Delsarte–Yudin bounds for 68 axes on ℝP⁵ with the image-screened repulsion 1/r − 1/√(r² + 0.64)

N = 68 undirected axes in ℝ⁶ act as classical particles. Two at an angle θ have the distance r = sin θ. The energy E sums 1/r − 1/√(r² + 0.64) over all 2278 pairs, and E₀ is its minimum.

Bounds are rounded outwards (lower ones down, upper ones up). Gaps come from the printed bounds.

Write 1/r − 1/√(r² + 0.64) as f(t), with t = cos²θ. The zonal polynomials of ℝP⁵ are P₁ = (6t − 1)/5, P₂ = (80t² − 48t + 3)/35, P₃ = (112t³ − 120t² + 30t − 1)/21, P₄ = (2304t⁴ − 3584t³ + 1680t² − 240t + 5)/165, … By the addition theorem, each structure factor S_k = 1 + (1/34) Σ_pairs P_k(t) is a sum of squares. For h = Σ c_k P_k,
E = 2312 c₀ − 34 h(1) + Σ_pairs (f − h) + 34 Σ_(k≥1) c_k S_k,
so E₀ ≥ 2312 c₀ − 34 h(1) if h ≤ f and c₁, c₂, … ≥ 0.

Where should h touch f? The uniform moments are ⟨t^j⟩ = 1/6, 1/16, 1/32, 7/384, … If S₁ to S_m vanished, a particle's 67 partners would have Σ t^j = 68⟨t^j⟩ − 1 = 31/3, 13/4, 9/8, 23/96, … up to j = m. Rule m, the Gauss or Radau quadrature for these sums, puts w partners at each root t of a polynomial. As f's derivatives are nonnegative, its Hermite interpolant there is an h ≤ f. Each has c_k ≥ 0, and proves E₀ ≥ 34 Σ w f. The last column is the rule's own 1 + Σ w P_(m+1)(t), which no real configuration can make negative. All entries are calculated from the unrounded t and w.
m | polynomial | t (w) | f(t) | lower bound | S_(m+1)
1 | 201t − 31 | 0.154 (67) | 0.2670 | 608.1 | −3.8
2 | t(124t − 39) | 0 (34.15), 0.315 (32.85) | 0.2191, 0.3392 | 633.34 | −0.55
3 | 940t² − 354t + 9 | 0.027 (40.59), 0.349 (26.41) | 0.2265, 0.3594 | 635.302 | 2.1
At m = 4, the rule has a root outside (0, 1). Rule 3 has S₅ = 1.1, S₆ = 0.058, S₇ = 1.8, S₈ = 0.74, S₉ = 1.0, and nothing negative up to k = 16, so by duality those degrees add nothing.

For an explicit h of degree 3, round the nodes to 0.05, 0.05, 0.35, 0.35 (doubled where h is tangent). Calculated unrounded and shown to 6 decimals, f's divided differences are
order 0: 0.232927, 0.232927, 0.359896, 0.359896
order 1: 0.290601, 0.423232, 0.612853
order 2: 0.442103, 0.63207
order 3: 0.633224
h = 0.232927 + 0.290601(t − 0.05) + 0.442103(t − 0.05)² + 0.633224(t − 0.05)²(t − 0.35)
= 0.218948 + 0.270137t + 0.157152t² + 0.633224t³
= 0.293581 + 0.501573 P₁ + 0.365578 P₂ + 0.118729 P₃.
Here f − h = (t − 0.05)²(t − 0.35)² f⁽⁴⁾(ξ)/24 ≥ 0, h(1) = 1.279461 and E₀ ≥ 635.25.

The best of 1000 numerical descents has, numerically, 6 kinds of site (16 + 16 + 16 + 8 + 8 + 4), with t from 0 to 0.457. Its verified energy gives 635.302 ≤ E₀ ≤ 635.757. Random positions average 687.58, so the correlation energy (the amount that the upper bound saves) is 51.82. Relative to the correlation energy, the gap is 53% at degree 1, 4.7% at 2 and 0.88% at 3.

Of the remaining gap of 0.455, Σ (f − h) supplies 79.3% (all shares are uncertified, and from unrounded values). Here the trial's pairs are assigned to the relaxed optimum's nearest shell in t:
r | partners, relaxed | partners, trial | share of gap
0.807 | 26.4 | 27.88 | 60.6%
0.986 | 40.6 | 39.12 | 18.7%
The S_k supply 20.7%. Forbidding P_k at degree 3 adds the last column to the relative gap. A 0 means zero within the solvers' tolerance.
k | c_k | relaxed S_k | trial S_k | share of gap | loss
1 | 0.500 | 0 | 0.00010 | 0.4% | 233%
2 | 0.361 | 0 | 0.0016 | 4.4% | 52%
3 | 0.113 | 0 | 0.019 | 15.9% | 3.8%

No slack term can exceed the gap, so a ground state has every r ≥ 0.39 (by interval bounds on the last f − h; the trial's least is 0.737) and S₁ ≤ 0.455/(34c₁) ≤ 0.027.